Building Bazley's bound for ¹Σg⁺ and ³Σu⁺ in C₂¹⁰⁺ at R = 1.25 bohr

Two electrons move in the continuum around fixed nuclei: C(1) and C(2) are a distance R apart, where R = 1.25. In atomic units Ĥ = h₁ + h₂ + 1/r₁₂, with h = −∇²/2 − 6/r_C(1) − 6/r_C(2). Energies omit the nuclear repulsion, 36/1.25 = 28.8. The point group is D∞h, of whose rotations about the z axis only multiples of 45° are used to sort the states. In each of the sectors ¹Σg⁺ (totally symmetric) and ³Σu⁺ (transforming like z), the levels are E₀ ≤ E₁ ≤ …, with each multiplet counted once. Which configurations carry the lower bound on E₀?

Bounds are rounded outwards (lower ones down, upper ones up), and M's diagonal is rounded up with a margin. Gaps and percentages come from the printed numbers.

The states of h below −3.79 are counted by the eigenvalues above 1 of its Birman–Schwinger kernel. Expanding that in 1300 Sturmians, with a bound on the rest, shows that eigenvalue number 26 is at most 0.98, so there are only 25: 5×σg + 4×σu + 3×πu + 2×πg + δg + δu + φu. Gaussian orbitals |i⟩ approximate those, and 2×σu + πu + 2×σg + πg more, marked °, allow for correlation. Bounds on their residuals prove h ≥ Σ eᵢ|i⟩⟨i| − 3.79(1 − P), where P projects on all 33. These are the main ones used below, with their radius about the centre of charge and their e:

orbital | √⟨r²⟩ | e
1σg | 0.671 | −22.953
1σu | 0.681 | −22.734
2σg | 0.656 | −10.945
3σg | 1.2 | −8.182
2σu | 1.3 | −7.775
5σg | 2.2 | −4.490
5σu° | 1.1 | −3.062
7σg° | 1.2 | −0.818

Without repulsion a configuration has its bare energy, the sum of its e. A state with an electron outside P is only known to lie above −22.953 − 3.79 = −26.743, a ceiling on every bound from these orbitals. Bazley's projection restores part of the repulsion: by Cauchy–Schwarz, 1/r₁₂ is at least the operator that is (Q r₁₂ Q)⁻¹ on a set Q of configurations and 0 elsewhere, so that replacement lowers every level. A bound is set either by an eigenvalue of the matrix inside Q or by something left outside. Q starts from the lowest configuration. Each later step adds the lowest one outside if that holds the bound down, and otherwise the one that gains most at that step. The first few give a certificate: with their bare energies D on a diagonal and a rounded matrix M ≥ Q r₁₂ Q, completing squares in D + M⁻¹ − x leaves as many negative ones as there are eigenvalues below x. That is done with the exact M⁻¹ and shown rounded, without terms under 0.0005, and rounding M and x can leave it a little below the table's row for the same configurations. The conclusions use each table's last row, and not these short certificates.

¹Σg⁺ has 7·8/2 (σg⊗σg) + 6·7/2 (σu⊗σu) + 4·5/2 (πu⊗πu) + 3·4/2 (πg⊗πg) + 1·2/2 (δg⊗δg) + 1·2/2 (δu⊗δu) + 1·2/2 (φu⊗φu) = 68 configurations. From above, 128 correlated Gaussians give −44.8559, which leaves 1.0501 to recover from bare (1σg)².

added to Q | its bare energy | bound set by | E₀ ≥ | recovered
(1σg)² | −22.953 − 22.953 = −45.906 | (1σu)² | −45.468 | 41.7%
(1σu)² | −22.734 − 22.734 = −45.468 | Q's matrix | −44.921 | 93.8%
1σg 2σg | −22.953 − 10.945 = −33.898 | Q's matrix | −44.915 | 94.4%
1σg 3σg | −22.953 − 8.182 = −31.135 | Q's matrix | −44.908 | 95.0%
1σg 7σg° | −22.953 − 0.818 = −23.771 | Q's matrix | −44.903 | 95.5%
1σg 5σg | −22.953 − 4.490 = −27.443 | Q's matrix | −44.899 | 95.9%
1σu 5σu° | −22.734 − 3.062 = −25.796 | Q's matrix | −44.898 | 96.0%
all 68 |  | Q's matrix | −44.893 | 96.5%

For the first three, with x = −44.916:

rows of M | rows of M⁻¹, to four decimals | diagonal of D + M⁻¹ − x
0.814  −0.451  0.035 | 1.7735  0.9912  0.0957 | 0.7835
−0.451  0.821  −0.145 | 0.9912  1.8097  0.2670 | 1.2577
0.035  −0.145  0.853 | 0.0957  0.2670  1.2138 | 12.2318

The quadratic form is about 12.232(v₃ + 0.008v₁ + 0.022v₂)² + 1.252(v₂ + 0.790v₁)² + 0.0013v₁². Outside Q nothing is below 1σg 3σg at −31.135, so E₀ ≥ −44.916, against the table's −44.915. Ignoring everything outside Q, (1σg)² alone, with its own ⟨r₁₂⟩, would give the false −45.906 + 1/0.8131 ≈ −44.676. Using only M's diagonal would give −44.677, which is 0.1789 above the upper bound.

³Σu⁺ has 7·6 (σg⊗σu) + 4·3 (πu⊗πg) + 1·1 (δg⊗δu) = 55 configurations. From above, 64 correlated Gaussians give −44.8360, which leaves 0.8510 to recover from bare 1σg 1σu.

added to Q | its bare energy | bound set by | E₀ ≥ | recovered
1σg 1σu | −22.953 − 22.734 = −45.687 | Q's matrix | −44.899 | 92.6%
1σu 2σg | −22.734 − 10.945 = −33.679 | Q's matrix | −44.889 | 93.8%
1σu 3σg | −22.734 − 8.182 = −30.916 | Q's matrix | −44.884 | 94.4%
1σu 7σg° | −22.734 − 0.818 = −23.552 | Q's matrix | −44.881 | 94.7%
1σu 5σg | −22.734 − 4.490 = −27.224 | Q's matrix | −44.878 | 95.1%
1σg 5σu° | −22.953 − 3.062 = −26.015 | Q's matrix | −44.877 | 95.2%
1σg 2σu | −22.953 − 7.775 = −30.728 | Q's matrix | −44.876 | 95.3%
all 55 |  | Q's matrix | −44.871 | 95.9%

For the first three, with x = −44.886:

rows of M | rows of M⁻¹, to four decimals | diagonal of D + M⁻¹ − x
1.269  −0.125  −0.094 | 0.8037  0.1138  0.0608 | 0.0027
−0.125  0.902  −0.036 | 0.1138  1.1260  0.0391 | 12.3330
−0.094  −0.036  1.309 | 0.0608  0.0391  0.7694 | 14.7394

The quadratic form is about 14.739(v₃ + 0.004v₁ + 0.003v₂)² + 12.333(v₂ + 0.009v₁)² + 0.0014v₁². Outside Q nothing is below 1σg 2σu at −30.728, so E₀ ≥ −44.886, against the table's −44.884.

Taking out of the full Q every configuration with an orbital of one symmetry lowers the bounds by:

orbitals | ¹Σg⁺ | ³Σu⁺
σg | 1.013 (to bare (1σg)²) | 0.816 (to bare 1σg 1σu)
σu | 0.575 (to bare (1σu)²) | 0.816 (to bare 1σg 1σu)
πu | 0.001 | 0.001
πg | under 0.001 | 0.001
δg | under 0.001 | under 0.001
δu | under 0.001 | under 0.001
φu | under 0.001 | unused

The full bounds took 19 s. In the vector that attains each (uncertified), the slack comes from the projected repulsion and from replacing h by e. Those two parts reach from the unrounded bound up to that vector's own true energy, and so need not add up to the gap to the Gaussians' upper bound. That gap is also given relative to the ionization energy (the ion's ground energy, from a separate trial function, less this level's upper bound: −22.936 + 44.855 = 21.919 for ¹Σg⁺, −22.936 + 44.836 = 21.900 for ³Σu⁺).

sector | leading weights | true − projected repulsion | ⟨h₁ + h₂⟩ − bare | gap
¹Σg⁺ | (1σg)² 0.595, (1σu)² 0.403 | 0.8384 − 0.8346 = 0.0038 | 0.0343 | 0.0371 (0.17%)
³Σu⁺ | 1σg 1σu 0.999 | 0.8157 − 0.8145 = 0.0012 | 0.0343 | 0.0350 (0.16%)